Density-matrix bounds for CH₃SH⁺ as the C–S bond stretches, (7e, 7o)

The model geometry is Cs, with these bond lengths in Å: C–S 1.78; C–H1 1.09; C–H2, C–H3 1.10; S–H4 1.36. Angles: H1–C–S 108°, H2–C–S 109°, H4–S–C 99°. Dihedrals: H2–C–S–H4 59°, H1–C–S–H4 180°. From there C–S is set to r = 1.5, 1.78, 2.1, 2.6, 3, 3.6 and 4.5 Å, the pieces moving rigidly. At each point H is the Coulomb Hamiltonian of 7 electrons in the 7 natural orbitals of a ²A″ CASSCF/cc-pVDZ solution, with 9 inner orbitals (8 a′, 1 a″) kept full. This finite model is defined by its integrals in double precision, and its lower bounds say nothing about the continuum.

Orbitals at 1.78 Å (Cs labels; main atomic weights):
1 (a′): σ(C–H2, C–H3); H2/H3 1s 38%, C 2s 30%, C 2p 26%
2 (a″): σ(C–H2, C–H3); C 2p 58%, H2/H3 1s 37%
3 (a′): σ(C–S); S 3p 51%, C 2p 40%
4 (a″): S 3p
5 (a′): σ*(C–S); C 2p 36%, S 3p 34%
6 (a″): σ*(C–H2, C–H3); H2/H3 1s 56%, C 2p 36%
7 (a′): σ*(C–H2, C–H3); H2/H3 1s 51%, C 2p 24%

E(r) is H's lowest doublet eigenvalue, in millihartree (mEh) from −437.414 hartree. The correlation energy will mean its depth below Φ, the high-spin determinant of these orbitals with most weight in that state. How do the lower bounds hold up along this path, and what do they prove about its shape?

Energy bounds are rounded outwards (lower ones down, upper ones up). The gaps and percentages that follow come from the printed numbers.

⟨H⟩ is linear in the one- and two-electron density matrices (the moments), so its minimum under conditions that every state obeys is a lower bound, here certified in interval arithmetic. The minimizing moments are called the optimum. With annihilators a, occupations n = a†a and their total N, ⟨B†B⟩ ≥ 0 for any linear combination B of monomials aa (D), a†a† (Q) or a†a (G). For aaa (T1) or a†aa (T2), the three-electron terms cancel in ⟨B†B + BB†⟩ ≥ 0. With S_z = S = 1/2, the sum rules are ⟨X(N↑ − 4)⟩ = ⟨X(N↓ − 3)⟩ = ⟨XS₊⟩ = 0 for X = 1 or a†a.

Full CI gives the trial state Ψ (²A″), which is numerically exact, so the gaps below are the lower bounds' own slack.
r | natural occupations | weight of Φ | correlation energy | E ≤
1.5 Å | 1.99 1.98 1.98 1.00 0.02 0.02 0.01 | 0.97 | 54.4 | 4.459
1.78 Å | 1.98 1.98 1.97 1.00 0.03 0.02 0.02 | 0.97 | 59.2 | −58.900
2.1 Å | 1.98 1.98 1.95 1.00 0.05 0.02 0.02 | 0.95 | 64.2 | −45.618
2.6 Å | 1.98 1.98 1.90 1.00 0.10 0.02 0.02 | 0.92 | 71.5 | −0.476
3 Å | 1.98 1.98 1.85 1.00 0.16 0.02 0.02 | 0.89 | 78.3 | 29.525
3.6 Å | 1.98 1.98 1.65 1.00 0.35 0.02 0.02 | 0.76 | 109 | 60.555
4.5 Å | 1.98 1.98 1.16 1.00 0.84 0.02 0.02 | 0.45 | 215 | 75.163
At 4.5 Å, Φ is a poor reference. It may lie well above the Hartree–Fock determinant, which would make the relative gaps there look smaller.

Lower bounds, with each gap as a share of the correlation energy:
r | DQ | DQG | DQG+T1 | DQG+T1+T2
1.5 Å | −164.8 (311%) | −0.29 (8.7%) | 3.462 (1.8%) | 4.374 (0.16%)
1.78 Å | −256.0 (333%) | −64.08 (8.8%) | −60.136 (2.1%) | −59.018 (0.20%)
2.1 Å | −291 (382%) | −51.24 (8.8%) | −46.992 (2.1%) | −45.751 (0.21%)
2.6 Å | −317 (443%) | −6.96 (9.1%) | −1.872 (2.0%) | −0.595 (0.17%)
3 Å | −337 (468%) | 21.11 (11%) | 28.093 (1.8%) | 29.401 (0.16%)
3.6 Å | −404 (426%) | 45.54 (14%) | 58.660 (1.7%) | 60.368 (0.17%)
4.5 Å | −491 (263%) | 51.6 (11%) | 73.08 (0.97%) | 75.000 (0.076%)
mean seconds | 0.4 | 0.6 | 1.3 | 9.2

Next is the DQG optimum, uncertified. An eigenvalue is the least value of a condition's mean square over B with coefficients of norm 1 (– if above −10⁻⁵).
r | DQG gap | largest difference from Ψ's occupations | T1 eigenvalue | T2 eigenvalue | gap closed by T1
1.5 Å | 4.749 | 0.0028 | −0.0030 | −0.0043 | 79%
1.78 Å | 5.18 | 0.0038 | −0.0043 | −0.0058 | 76%
2.1 Å | 5.622 | 0.0063 | −0.0059 | −0.0076 | 76%
2.6 Å | 6.484 | 0.017 | −0.014 | −0.017 | 78%
3 Å | 8.415 | 0.033 | −0.025 | −0.028 | 83%
3.6 Å | 15.015 | 0.079 | −0.048 | −0.056 | 87%
4.5 Å | 23.563 | 0.10 | −0.072 | −0.085 | 91%

At 1.78 Å, Ψ has the leading weights |2221000⟩ 0.967, |2201200⟩ 0.0068, |1121011⟩ 0.0049 (digits are occupations of that point's natural orbitals, in order). The DQG optimum violates T2, for example on orbitals 1, 2 [σ(C–H2, C–H3)], 3 [σ(C–S)], 4 [S 3p] and 5 [σ*(C–S)]. Take B₁ = a†₄↓a₃↑a₁↑, B₂ = a†₂↓a₅↑a₁↑ and B₃ = a†₂↓a₅↑a₃↑ (braces are anticommutators).
rounded mean of | Ψ | DQG
{B₁†, B₁} = n₁↑n₃↑(1−n₄↓) + (1−n₁↑)(1−n₃↑)n₄↓ = n₄↓ + n₁↑n₃↑ − n₁↑n₄↓ − n₃↑n₄↓ | 0.9773 | 0.9788
{B₂†, B₂} = n₁↑(1−n₂↓)n₅↑ + (1−n₁↑)n₂↓(1−n₅↑) | 0.0059 | 0.0047
{B₃†, B₃} = (1−n₂↓)n₃↑n₅↑ + n₂↓(1−n₃↑)(1−n₅↑) | 0.0019 | 0.0003
{B₁†, B₂} = −[n₁↑ + (1−n₁↑)]a†₂↓a†₃↑a₅↑a₄↓ = −a†₂↓a†₃↑a₅↑a₄↓ | 0.0334 | 0.0473
{B₁†, B₃} = −[n₃↑ + (1−n₃↑)]a†₁↑a†₂↓a₅↑a₄↓ = −a†₁↑a†₂↓a₅↑a₄↓ | −0.0002 | 0.0200
{B₂†, B₃} = [(1−n₂↓)n₅↑ − n₂↓(1−n₅↑)]a†₁↑a₃↑ = −(n₂↓ − n₅↑)a†₁↑a₃↑ | −0.0024 | −0.0012
For B = B₁ − 8B₂ − 14B₃, the last column gives ⟨B†B + BB†⟩ = 0.9788 + 64×0.0047 + 196×0.0003 − 16×0.0473 − 28×0.0200 − 224×0.0012 = −0.2472, against 0.6609 in Ψ. Alone, this 3×3 block gives E ≥ −64.05, closing 0.6% of the gap.

That optimum also violates T1, for example on orbitals 3 [σ(C–S)], 4 [S 3p] and 5 [σ*(C–S)]. Take B₁ = a₅↓a₅↑a₄↓ and B₂ = a₄↓a₃↓a₃↑.
rounded mean of | Ψ | DQG
{B₁†, B₁} = n₄↓n₅↑n₅↓ + (1−n₄↓)(1−n₅↑)(1−n₅↓) = 1 − n₄↓ − n₅↑ − n₅↓ + n₄↓n₅↑ + n₄↓n₅↓ + n₅↑n₅↓ | 0.9825 | 0.9829
{B₂†, B₂} = n₃↑n₃↓n₄↓ + (1−n₃↑)(1−n₃↓)(1−n₄↓) | 0.0083 | 0.0068
{B₁†, B₂} = [n₄↓ + (1−n₄↓)]a†₅↑a†₅↓a₃↓a₃↑ = a†₅↑a†₅↓a₃↓a₃↑ | −0.0827 | −0.0883
In the last column the cross term's size exceeds the Cauchy–Schwarz limit √(0.9829×0.0068) = 0.0818. For B = B₁ + 9B₂, ⟨B†B + BB†⟩ = 0.9829 + 81×0.0068 − 18×0.0883 = −0.0557, against 0.1662 in Ψ. Alone, this 2×2 block gives E ≥ −64.06, closing 0.4% of the gap.

At 4.5 Å, where the DQG gap is largest in mEh, Ψ has the leading weights |2221000⟩ 0.450, |2201200⟩ 0.296, |2211100⟩ 0.232. The DQG optimum violates T2, for example on orbitals 3 [σ(C–S)], 4 [S 3p] and 5 [σ*(C–S)]. Take B₁ = a†₃↑a₅↓a₄↓, B₂ = a†₅↑a₄↓a₃↓ and B₃ = a†₅↑a₅↓a₄↓.
rounded mean of | Ψ | DQG
{B₁†, B₁} = (1−n₃↑)n₄↓n₅↓ + n₃↑(1−n₄↓)(1−n₅↓) = n₃↑ − n₃↑n₄↓ − n₃↑n₅↓ + n₄↓n₅↓ | 0.460 | 0.412
{B₂†, B₂} = n₃↓n₄↓(1−n₅↑) + (1−n₃↓)(1−n₄↓)n₅↑ | 0.303 | 0.275
{B₃†, B₃} = n₄↓(1−n₅↑)n₅↓ + (1−n₄↓)n₅↑(1−n₅↓) | 0.041 | 0.061
{B₁†, B₂} = [n₄↓ + (1−n₄↓)]a†₅↑a†₅↓a₃↓a₃↑ = a†₅↑a†₅↓a₃↓a₃↑ | −0.372 | −0.277
{B₁†, B₃} = −[n₄↓n₅↓ − (1−n₄↓)(1−n₅↓)]a†₅↑a₃↑ = (1 − n₄↓ − n₅↓)a†₅↑a₃↑ | 0.134 | 0.148
{B₂†, B₃} = −[n₄↓(1−n₅↑) − (1−n₄↓)n₅↑]a†₃↓a₅↓ = −(n₄↓ − n₅↑)a†₃↓a₅↓ | −0.109 | 0.011
For B = B₁ + B₂ − B₃, the last column gives ⟨B†B + BB†⟩ = 0.412 + 0.275 + 0.061 − 2×0.277 − 2×0.148 − 2×0.011 = −0.124, against 0.010 in Ψ. Alone, this 3×3 block gives E ≥ 54.8, closing 14% of the gap.

That optimum also violates T1, for example on orbitals 3 [σ(C–S)], 4 [S 3p] and 5 [σ*(C–S)]. Take B₁ = a₅↓a₄↓a₄↑ and B₂ = a₄↓a₄↑a₃↓.
rounded mean of | Ψ | DQG
{B₁†, B₁} = n₄↑n₄↓n₅↓ + (1−n₄↑)(1−n₄↓)(1−n₅↓) = 1 − n₄↑ − n₄↓ − n₅↓ + n₄↑n₄↓ + n₄↑n₅↓ + n₄↓n₅↓ | 0.000 | 0.032
{B₂†, B₂} = n₃↓n₄↑n₄↓ + (1−n₃↓)(1−n₄↑)(1−n₄↓) | 0.000 | 0.017
{B₁†, B₂} = [n₄↑n₄↓ − (1−n₄↑)(1−n₄↓)]a†₅↓a₃↓ = −(1 − n₄↑ − n₄↓)a†₅↓a₃↓ | 0.000 | −0.065
In the last column the cross term's size exceeds the Cauchy–Schwarz limit √(0.032×0.017) = 0.023. For B = B₁ + B₂, ⟨B†B + BB†⟩ = 0.032 + 0.017 − 2×0.065 = −0.081, against 0.000 in Ψ. Alone, this 2×2 block gives E ≥ 53.4, closing 7.6% of the gap.

One point's lower bound and another's upper bound enclose E(4.5 Å) − E(1.78 Å), which the trial energies put at 134.063.
conditions | at least | at most | width over that
DQG | 51.6 − (−58.900) = 110.5 | 75.163 − (−64.08) = 139.243 | 21%
DQG+T1 | 73.08 − (−58.900) = 131.98 | 75.163 − (−60.136) = 135.299 | 2.5%
DQG+T1+T2 | 75.000 − (−58.900) = 133.9 | 75.163 − (−59.018) = 134.181 | 0.21%
DQG proves that 1.78 Å is the lowest of these points in this orbital space, whereas DQ cannot rule out 1.5 Å, 2.1 Å, 2.6 Å, 3 Å, 3.6 Å or 4.5 Å.